Free energy of a lattice gas with plaquette interactions

Each site of the infinite square lattice is empty (0) or occupied (1). Every 2×2 block has Boltzmann weight 2 with no particle, three particles or four particles; 1 with one particle, just an adjacent pair or just a diagonal pair. Bound κ = lim Z^(1/N), where Z sums these weights on a rectangle of N sites with free boundaries. The free energy per site is −kT ln κ.

Bounds are rounded outwards (lower ones down, upper ones up). Gaps and percentages come from the printed numbers.

Let λₙ and μₙ be the growth factors of Z per row on an open strip and on a cylinder, with rows of n sites. Building Z column by column instead uses a matrix S that is symmetric, because the weights are mirror symmetric. Rayleigh's principle for S, with half of a strip as trial vector, gives κ^(n−m) ≥ λₙ/λₘ for odd m < n, and tr Sⁿ gives κⁿ ≤ μₙ for even n (Calkin–Wilf).

Each growth factor is the top eigenvalue of a transfer matrix T. Rows equivalent under spatial symmetry form one class, as do those joined by a slash, which continue alike. Entry (i, j) sums the weights of all rows of class j that can follow one of class i.

Strip of 1, on 0, 1: T = [1 1; 1 1], so λ₁ = 2.
Strip of 2, on 00, 01, 11: T = [2 2 1; 1 2 2; 1 4 2] has the characteristic factor x³ − 6x² + x + 6, so λ₂ ≈ 5.6334.
Cylinder of 2, joined both ways round, on 00, 01, 11: T = [4 2 1; 1 2 4; 1 8 4] has the characteristic factor x³ − 10x² − 3x + 90, so μ₂ ≈ 9.2778.
Strip of 3, on 000, 001, 010/101, 011, 111: T = [4 4 2 2 1; 2 3 2 3 2; 1 2 2 4 4; 1 3 4 6 4; 1 4 8 8 4] maps (19, 20, 25, 33, 44) to (316, 335, 417, 553, 739), so 316/19 ≤ λ₃ ≤ 739/44. Numerically, λ₃ ≈ 16.746.
Cylinder of 3, on 000, 001, 011, 111: T = [8 6 3 1; 2 4 5 4; 1 5 10 8; 1 12 24 8] maps (7, 9, 16, 27) to (185, 238, 428, 715), so 185/7 ≤ μ₃ ≤ 428/16. Numerically, μ₃ ≈ 26.591.
Strip of 4, on 0000, 0001, 0010, 0011, 0101, 0110, 0111, 1001, 1011, 1111: T = [8 8 4 4 2 1 2 2 2 1; 4 6 3 5 2 1 3 2 3 2; 2 3 3 5 2 2 6 1 3 4; 2 5 5 5 4 4 8 2 4 4; 1 2 2 4 2 2 8 1 4 8; 1 2 4 8 4 2 8 1 8 8; 1 3 6 8 8 4 12 2 12 8; 2 4 2 4 2 1 4 2 4 4; 1 3 3 4 4 4 12 2 6 8; 1 4 8 8 16 8 16 4 16 8] maps (13, 14, 17, 22, 21, 27, 36, 15, 28, 48) to (647, 684, 832, 1105, 1058, 1334, 1791, 751, 1400, 2401), so 684/14 ≤ λ₄ ≤ 1058/21. Numerically, λ₄ ≈ 49.853.
Cylinder of 4, on 0000, 0001, 0011, 0101, 0111, 1111: T = [16 16 8 2 4 1; 4 9 10 2 9 4; 2 10 13 4 16 8; 1 4 8 2 16 16; 1 9 16 8 36 16; 1 16 32 32 64 16] maps (8, 10, 16, 19, 30, 50) to (624, 790, 1280, 1494, 2386, 4008), so 624/8 ≤ μ₄ ≤ 4008/50. Numerically, μ₄ ≈ 79.666.

Each eigenvalue lies between a Rayleigh quotient and the largest ratio (Tv)ᵢ/vᵢ of a positive vector (Collatz–Wielandt), and what follows uses those enclosures unrounded, or the exact values. The table skips some odd n, takes the best m, and gives the least gap so far in ln κ over the estimated entropy, Δ ≈ 0.549 per site.
n | m | κ ≥ | κ ≤ | gap/Δ | time
2 | 1 | 2.8167 | 3.0460 | 14% | <0.01 s
3 | 1 | 2.8936 | – | 9.3% | <0.01 s
4 | 3 | 2.9769 | 2.9876 | 0.65% | <0.01 s
5 | 3 | 2.9814 | – | 0.38% | <0.01 s
6 | 5 | 2.98604 | 2.98653 | 0.030% | <0.01 s
8 | 7 | 2.986476 | 2.986500 | 0.0015% | <0.01 s
10 | 9 | 2.9864977 | 2.9864988 | 6.7×10⁻⁵% | 0.01 s
12 | 11 | 2.986498697 | 2.986498749 | 3.2×10⁻⁶% | 0.04 s
13 | 11 | 2.986498721 | – | 1.7×10⁻⁶% | 0.03 s

Parity matters here: μ₃^(1/3) = 2.9848 is below κ. In ln κ, the row n = 4 lies 0.59% of Δ below the best lower bound and 0.067% above the best upper one, whereas the naive λ₄^(1/4) = 2.657 lies 21% below the lower.

Altogether 2.986498721 ≤ κ ≤ 2.986498749, so 1.0941017049 ≤ ln κ ≤ 1.0941017144. Averaging each interaction independently, like Pauling, gives κ ≈ 2 × 11/8 = 2.7500, whose logarithm lies 15% of Δ below the lower bound.